Temple's inequality for the Bose–Hubbard model on two triangles that share a side

The bonds ⟨ij⟩ are 1–2, 1–3, 2–3, 2–4, 3–4. N bosons have H = −Σ t(bᵢ†bⱼ + bⱼ†bᵢ) + Σ U nᵢ(nᵢ − 1)/2. Enclose the lowest eigenvalue E₀ for
  (a) N = 3; t = 1; U = −2
  (b) N = 3; t = 2; U = 1

Bounds on energies and overlaps are rounded outwards (lower ones down, upper ones up). Percentages come from the rounded numbers as printed.

(a) Use the symmetric wavefunction ψ of the N positions, labelled by the sites' occupations. A hop from a site with n bosons then carries a factor n. No off-diagonal element is positive, so by Perron–Frobenius some ground state is nonnegative and has every symmetry. Up to the site permutations (1 4) and (2 3), the amplitudes (with their weights) are ψ₁ on 3000 (2), ψ₂ on 2100 (12), ψ₃ on 2001 (6), ψ₄ on 1200 (12), ψ₅ on 1110 (12), ψ₆ on 1101 (12), ψ₇ on 0300 (2), ψ₈ on 0210 (6). The weight w counts the configurations that share an amplitude, times N!/Π nᵢ!. H is symmetric for the squared norm Σ wψ², and ⟨H⟩ = Σ wψ(Hψ)/Σ wψ². On the amplitudes, H acts as
  (Hψ)₁ = −6ψ₁ − 6ψ₂
  (Hψ)₂ = −ψ₁ − 3ψ₂ − ψ₃ − 2ψ₄ − 2ψ₅
  (Hψ)₃ = −2ψ₂ − 2ψ₃ − 4ψ₆
  (Hψ)₄ = −2ψ₂ − 2ψ₄ − 2ψ₅ − 2ψ₆ − ψ₇ − ψ₈
  (Hψ)₅ = −2ψ₂ − 2ψ₄ − 2ψ₆ − 2ψ₈
  (Hψ)₆ = −2ψ₃ − 2ψ₄ − 2ψ₅ − ψ₆
  (Hψ)₇ = −6ψ₄ − 6ψ₇ − 3ψ₈
  (Hψ)₈ = −2ψ₄ − 4ψ₅ − ψ₇ − 4ψ₈

Delete row and column 4. What is left maps (5, 2, 2, 2, 2, 4, 3) to (−42, −17, −16, −14, −10, −33, −24), so none of its levels is below the smallest entry-by-entry ratio of the second vector to the first (Barta). By interlacing, the second level of these equations is at least β = −17/2. Then ⟨(H − E₀)(H − β)⟩ ≥ 0 gives E₀ ≥ ⟨H⟩ − σ²/(β − ⟨H⟩), for a state of variance σ² with ⟨H⟩ < β (Temple), while E₀ ≤ ⟨H⟩.

ψ = (2, 1, 1, 2, 1, 1, 4, 2) has Hψ = (−18, −12, −8, −16, −12, −9, −42, −20), and
  ⟨ψ|ψ⟩ = 8 + 12 + 6 + 48 + 12 + 12 + 32 + 24 = 154
  ⟨ψ|Hψ⟩ = −72 − 144 − 48 − 384 − 144 − 108 − 336 − 240 = −1476
  ⟨Hψ|Hψ⟩ = 648 + 1728 + 384 + 3072 + 1728 + 972 + 3528 + 2400 = 14460
So ⟨H⟩ = −1476/154 = −738/77 ≤ −9.5844 and σ² = 14460/154 − (1476/154)² ≈ 2.0351. In terms of the three sums, Temple's bound is (β⟨ψ|Hψ⟩ − ⟨Hψ|Hψ⟩)/(β⟨ψ|ψ⟩ − ⟨ψ|Hψ⟩), so E₀ ≥ [−(17/2)·(−1476) − 14460]/[−(17/2)·154 + 1476] = −1914/167 ≥ −11.4611.

ψ = (5, 3, 2, 4, 3, 2, 10, 5) has Hψ = (−48, −30, −18, −39, −28, −20, −99, −50), and
  ⟨ψ|ψ⟩ = 50 + 108 + 24 + 192 + 108 + 48 + 200 + 150 = 880
  ⟨ψ|Hψ⟩ = −480 − 1080 − 216 − 1872 − 1008 − 480 − 1980 − 1500 = −8616
  ⟨Hψ|Hψ⟩ = 4608 + 10800 + 1944 + 18252 + 9408 + 4800 + 19602 + 15000 = 84414
So ⟨H⟩ = −8616/880 = −1077/110 ≤ −9.7909 and σ² = 84414/880 − (8616/880)² ≈ 0.0631. Then E₀ ≥ [−(17/2)·(−8616) − 84414]/[−(17/2)·880 + 8616] = −5589/568 ≥ −9.8398. This state's squared overlap with the ground state is at least (β − ⟨H⟩)/(β − E₀) (Eckart), and so by the lower bound at least 0.963.

Hence −9.8398 ≤ E₀ ≤ −9.7909, a gap of 1.3% of the trial energy's depth below the best unsymmetrized configuration (at −6). Numerically (uncertified) E₀ ≈ −9.7980, so the lower bound has 85% of the slack.

(b) Now
  (Hψ)₁ = 3ψ₁ − 12ψ₂
  (Hψ)₂ = −2ψ₁ − ψ₂ − 2ψ₃ − 4ψ₄ − 4ψ₅
  (Hψ)₃ = −4ψ₂ + ψ₃ − 8ψ₆
  (Hψ)₄ = −4ψ₂ + ψ₄ − 4ψ₅ − 4ψ₆ − 2ψ₇ − 2ψ₈
  (Hψ)₅ = −4ψ₂ − 4ψ₄ − 4ψ₆ − 4ψ₈
  (Hψ)₆ = −4ψ₃ − 4ψ₄ − 4ψ₅ − 2ψ₆
  (Hψ)₇ = −12ψ₄ + 3ψ₇ − 6ψ₈
  (Hψ)₈ = −4ψ₄ − 8ψ₅ − 2ψ₇ − 3ψ₈

Delete row and column 4. What is left maps (3, 3, 3, 4, 3, 3, 5) to (−27, −31, −33, −44, −34, −21, −53), so β = −34/3.

ψ = (2, 2, 2, 3, 3, 3, 4, 4) has Hψ = (−18, −34, −30, −45, −48, −38, −48, −56), and
  ⟨ψ|ψ⟩ = 8 + 48 + 24 + 108 + 108 + 108 + 32 + 96 = 532
  ⟨ψ|Hψ⟩ = −72 − 816 − 360 − 1620 − 1728 − 1368 − 384 − 1344 = −7692
  ⟨Hψ|Hψ⟩ = 648 + 13872 + 5400 + 24300 + 27648 + 17328 + 4608 + 18816 = 112620
So ⟨H⟩ = −7692/532 = −1923/133 ≤ −14.4586 and σ² = 112620/532 − (7692/532)² ≈ 2.6393. Then E₀ ≥ [−(34/3)·(−7692) − 112620]/[−(34/3)·532 + 7692] ≥ −15.3032.

ψ = (5, 7, 6, 9, 10, 8, 10, 12) has Hψ = (−69, −105, −86, −135, −144, −116, −150, −172), and
  ⟨ψ|ψ⟩ = 50 + 588 + 216 + 972 + 1200 + 768 + 200 + 864 = 4858
  ⟨ψ|Hψ⟩ = −690 − 8820 − 3096 − 14580 − 17280 − 11136 − 3000 − 12384 = −70986
  ⟨Hψ|Hψ⟩ = 9522 + 132300 + 44376 + 218700 + 248832 + 161472 + 45000 + 177504 = 1037706
So ⟨H⟩ = −70986/4858 ≤ −14.6121 and σ² = 1037706/4858 − (70986/4858)² ≈ 0.0917. Then E₀ ≥ [−(34/3)·(−70986) − 1037706]/[−(34/3)·4858 + 70986] ≥ −14.6402. This state's squared overlap with the ground state is at least 0.991.

Hence −14.6402 ≤ E₀ ≤ −14.6121, a gap of 0.19% of the trial energy's depth below the best unsymmetrized configuration (at 0). Numerically E₀ ≈ −14.6181, so the lower bound has 79% of the slack.